Ground-state bootstrap of a double well coupled to two harmonic modes

On the whole of ℝ³, with ħ = 1, H = ½(p_x² + p_y² + p_z²) + V and
  V = 0.5(x² − 1)² + 0.5(y − x)² + 3(z − x²/2)².
Bound the ground energy E₀ on both sides.

Bounds, including derived ones, are rounded outwards (lower ones down, upper ones up). Widths and growth factors come from the printed numbers, and keep two significant digits.

Expanded, V = 1.25x⁴ − 3x²z − 0.5x² − xy + 0.5y² + 3z² + 0.5. The ground state is invariant under (x, y) → (−x, −y). The partial derivatives of V are
  V_x = 5x³ − 6xz − x − y
  V_y = −x + y
  V_z = −3x² + 6z
Stationarity, ⟨[H, O]⟩ = 0, gives
  O = xp_x: ⟨p_x²⟩ = 5⟨x⁴⟩ − 6⟨x²z⟩ − ⟨x²⟩ − ⟨xy⟩
  O = yp_y: ⟨p_y²⟩ = −⟨xy⟩ + ⟨y²⟩
  O = zp_z: ⟨p_z²⟩ = −3⟨x²z⟩ + 6⟨z²⟩
  O = p_z: −3⟨x²⟩ + 6⟨z⟩ = 0
  O = xp_y − yp_x: −5⟨x³y⟩ + 6⟨xyz⟩ − ⟨x²⟩ + 2⟨xy⟩ + ⟨y²⟩ = 0
So E₀ = ⟨ε⟩, with ε = 3.75x⁴ − 7.5x²z − x² − 2xy + y² + 6z² + 0.5.

Every state has ⟨O†O⟩ ≥ 0, and the ground state also has ⟨O†[H, O]⟩ ≥ 0, as O cannot lower its energy. For O = ∂_x + W, with a polynomial W, these are ⟨P⟩ ≥ 0 and ⟨N⟩ ≥ 0, where
  P = xV_x + W² − W_x, N = ½V_xx − 2WV_x + 0.5|∇W|², and likewise in the other variables.

From below:
  O = ∂_x + 0.88x − 0.58y: P₁ = 5x⁴ − 6x²z − 0.2256x² − 2.0208xy + 0.3364y² − 0.88
  O = ∂_y − 0.58x + 0.79y: P₂ = 0.3364x² − 1.9164xy + 1.6241y² − 0.79
  O = ∂_z + 2.4z − 1.2x²: P₃ = 1.44x⁴ − 8.76x²z + 11.76z² − 2.4
  ε − 0.5P₁ − 0.5P₂ − 0.5P₃ = 0.53x⁴ − 0.12x²z − 1.0554x² − 0.0314xy + 0.01975y² + 0.12z² + 2.535
This equals 1.94 + Σ vᵀGv, where the positive pivots of G's Gaussian elimination show that it is a sum of squares:
  v = (z, x², 1), G = [0.12, −0.06, 0; −0.06, 0.53, −0.5352; 0, −0.5352, 0.595], pivots ≈ 0.12, 0.50, 0.022
  v = (y, x), G = [0.01975, −0.0157; −0.0157, 0.015], pivots ≈ 0.020, 0.0025
Hence E₀ ≥ 1.94.

Give weight 1 to x and weight 2 to y, z and each momentum. Both conditions, for all O up to a total weight, and stationarity, for products of two such O, form a semidefinite program in the moments. Its least and greatest ⟨H⟩ bound E₀, and its duals are checked exactly. The width between the bounds is relative to the zero-point energy, E₀ − min V ≈ 2.56.

constraints | free moments | lower | upper | width | seconds
⟨V⟩ with position moments only | 7 | 0 | none | — | 0.01
weight 2, without ⟨O†[H, O]⟩ ≥ 0 | 6 | 2.00 | none | — | 0.02
weight 2 (8 operators) | 6 | 2.00 | 3.04 | 0.41 | 0.03
weight 3 (14 operators) | 15 | 2.547 | 2.70 | 0.060 | 0.05
weight 4 (35 operators) | 33 | 2.56199 | 2.56223 | 9.4×10⁻⁵ | 0.2
weight 5 (56 operators) | 71 | 2.5620905 | 2.5621011 | 4.1×10⁻⁶ | 1
weight 6 (112 operators) | 117 | 2.56209451 | 2.56209455 | 1.6×10⁻⁸ | 10

Trial states give E₀ ≤ 2.73 (Hartree product) and E₀ ≤ 2.56209477 (24 oscillator states a variable). The bootstrap's upper bound passes the first at weight 3.

With constraints left out at weight 4, each bound's distance from the opposite end of the best interval, [2.56209451, 2.56209455], grows by the factor in brackets:

restriction | lower | upper
momenta appear in no product | 2.539 (×220) | 2.93 (×2700)
no O above weight 2 mixes variables | 2.516 (×440) | 2.76 (×1500)
⟨O†O⟩ only without momenta | 2.08 (×4600) | 2.581 (×140)
⟨O†O⟩ only to weight 3 | 2.5607 (×13) | 2.5674 (×39)
no O of weight 4 acts on x | 2.5530 (×87) | 2.641 (×580)

The same constraints bound other means. The further columns are uncertified.

mean of | certified at weight 4 | a loose optimum at weight 2, without ⟨O†[H, O]⟩ ≥ 0 | Hartree product state
z | [0.23328, 0.23371] | 0.54 | 0.17
x² | [0.46656, 0.46742] | 1.071 | 0.34
y² | [0.69230, 0.69306] | 1.18 | 0.50
z² | [0.28754, 0.28768] | 0.49 | 0.23
xy | [0.24634, 0.24716] | 0.78 | 0 within 10⁻⁴
y²z² | [0.22326, 0.22361] | not fixed | 0.12
x²z² | [0.19095, 0.19136] | not fixed | 0.079
x⁴ | [0.53139, 0.53224] | 1.148 | 0.29
p_x² | [0.83281, 0.83378] | 0.45 | 0.78

The loose optimum has ⟨x⁴⟩/⟨x²⟩² = 1.00, as if |x| took a single value, while the true ratio is in [2.432, 2.446]. The covariance of x and y is in [0.24634, 0.24716], so they are correlated. The variance of x is at least 0.466, so the dipole sum rule makes its polarizability at least 4 × 0.466² ≥ 0.868.